Anticommutation bounds for the Kitaev–Γ model on an 11-site fragment of the square lattice

With Pauli matrices X, Y, Z on 11 sites, H is the sum of
3XᵢXⱼ + YᵢZⱼ + ZᵢYⱼ on i–j = 2–5, 4–8, 7–9
3YᵢYⱼ + XᵢZⱼ + ZᵢXⱼ on i–j = 1–2, 3–6, 4–5, 8–10, 9–11
3ZᵢZⱼ + XᵢYⱼ + YᵢXⱼ on i–j = 1–4, 2–3, 5–6, 7–8, 9–10
Bound its lowest eigenvalue E₀.

Bounds, including those on the stars' eigenvalues, are rounded outwards (lower ones down, upper ones up). Percentages come from the printed bounds.

The 39 terms alone give E₀ ≥ −13×3 − 26×1 = −65. If strings P anticommute in pairs, (Σ cP)² = Σ c². Split H into such groups, and add up their minima:
  3X₂X₅ + 3Y₁Y₂ + 3Z₂Z₃ ≥ −√27
  Y₂Z₅ + X₁Z₂ + X₂Y₃ ≥ −√3
  Z₂Y₅ + Z₁X₂ + Y₂X₃ ≥ −√3
  3X₄X₈ + 3Y₄Y₅ + 3Z₁Z₄ ≥ −√27
  Y₄Z₈ + X₈Z₁₀ + X₇Y₈ ≥ −√3
  Z₄Y₈ + Z₈X₁₀ + Y₇X₈ ≥ −√3
  3X₇X₉ + 3Y₉Y₁₁ + 3Z₉Z₁₀ ≥ −√27
  Y₇Z₉ + X₉Z₁₁ + Y₉X₁₀ ≥ −√3
  Z₇Y₉ + Z₉X₁₁ + X₉Y₁₀ ≥ −√3
  3Y₃Y₆ + 3Z₅Z₆ ≥ −√18
  X₃Z₆ + Y₅X₆ ≥ −√2
  Z₃X₆ + X₅Y₆ ≥ −√2
  X₄Z₅ + X₁Y₄ ≥ −√2
  Z₄X₅ + Y₁X₄ ≥ −√2
  3Y₈Y₁₀ + 3Z₇Z₈ ≥ −√18
So E₀ ≥ −3×√27 − 6×√3 − 2×√18 − 4×√2 ≥ −40.123.

Halving some terms between two groups does better:
  3X₂X₅ + 3Y₁Y₂ + 3Z₂Z₃ ≥ −√27
  Y₂Z₅ + X₁Z₂ + X₂Y₃ ≥ −√3
  Z₂Y₅ + Z₁X₂ + Y₂X₃ ≥ −√3
  1.5X₄X₈ + 3Y₄Y₅ + 3Z₁Z₄ ≥ −4.5
  1.5X₄X₈ + 3Y₈Y₁₀ + 3Z₇Z₈ ≥ −4.5
  0.5Y₄Z₈ + Z₄X₅ + Y₁X₄ ≥ −1.5
  0.5Y₄Z₈ + X₈Z₁₀ + X₇Y₈ ≥ −1.5
  0.5Z₄Y₈ + X₄Z₅ + X₁Y₄ ≥ −1.5
  0.5Z₄Y₈ + Z₈X₁₀ + Y₇X₈ ≥ −1.5
  3X₇X₉ + 3Y₉Y₁₁ + 3Z₉Z₁₀ ≥ −√27
  Y₇Z₉ + X₉Z₁₁ + Y₉X₁₀ ≥ −√3
  Z₇Y₉ + Z₉X₁₁ + X₉Y₁₀ ≥ −√3
  3Y₃Y₆ + 3Z₅Z₆ ≥ −√18
  X₃Z₆ + Y₅X₆ ≥ −√2
  Z₃X₆ + X₅Y₆ ≥ −√2
So E₀ ≥ −2×√27 − 4×√3 − 2×4.5 − 4×1.5 − √18 − 2×√2 ≥ −39.392.

Or split H into stars, each with half of each of one site's bonds. Their lowest eigenvalues are at least −2.373 for {1,3,6,7,10}, −3.062 for {2,4,5,8,9} and −1.501 for {11}, so E₀ ≥ −28.676.

From above, take a stabilizer state with X₂X₅ = Z₄Y₈ = X₇X₉ = Z₁X₂ = Y₃Y₆ = Z₄X₅ = Y₈Y₁₀ = X₉Z₁₁ = X₂Y₃ = X₇Y₈ = −1. Then Z₁Z₄ = X₂X₅·Z₁X₂·Z₄X₅ = −1, X₅Y₆ = X₂X₅·Y₃Y₆·X₂Y₃ = −1 and X₉Y₁₀ = X₇X₉·Y₈Y₁₀·X₇Y₈ = −1. The other 26 terms average 0, as each anticommutes with one of these (Y₂Z₅ with Z₁X₂, Z₂Y₅ with Z₁X₂, X₄X₈ with Z₄X₅, Y₄Z₈ with Z₄X₅, Y₇Z₉ with X₉Z₁₁, Z₇Y₉ with X₉Z₁₁, Y₁Y₂ with X₂X₅, X₁Z₂ with X₂X₅, …). So E₀ ≤ −5×3 − 8×1 = −23.

A Lanczos vector on 2048 states certifies E₀ ≤ −25.65084. Relative to that upper bound, the groups are 54% off, the stars 12% and the stabilizer state 10%. A moment bound minimizes ⟨H⟩ requiring only ⟨O†O⟩ ≥ 0, for O in the span of 1 and:
  the 33 single Paulis (165 moments after symmetry): no gain over −65
  the 39 terms, knowing only which anticommute (Lovász): E₀ ≥ −39.284, 53% off
  the terms, with their true products (594 moments, 0.2 s): E₀ ≥ −27.567, 7.5% off
  + all strings on a site or bond (1320 moments, 1 s): E₀ ≥ −26.645, 3.9% off

Uncertified means of each type of term:
term | Lovász | last relaxation | a ground state
XX | −0.478 | −0.562 | −0.593
YZ | −0.478 | −0.029 | 0.098
ZY | −0.478 | −0.288 | −0.365
YY | −0.644 | −0.601 | −0.584
XZ | −0.644 | −0.083 | −0.069
ZX | −0.644 | −0.226 | −0.241
ZZ | −0.640 | −0.544 | −0.459
XY | −0.640 | −0.483 | −0.667
YX | −0.640 | 0.101 | 0.206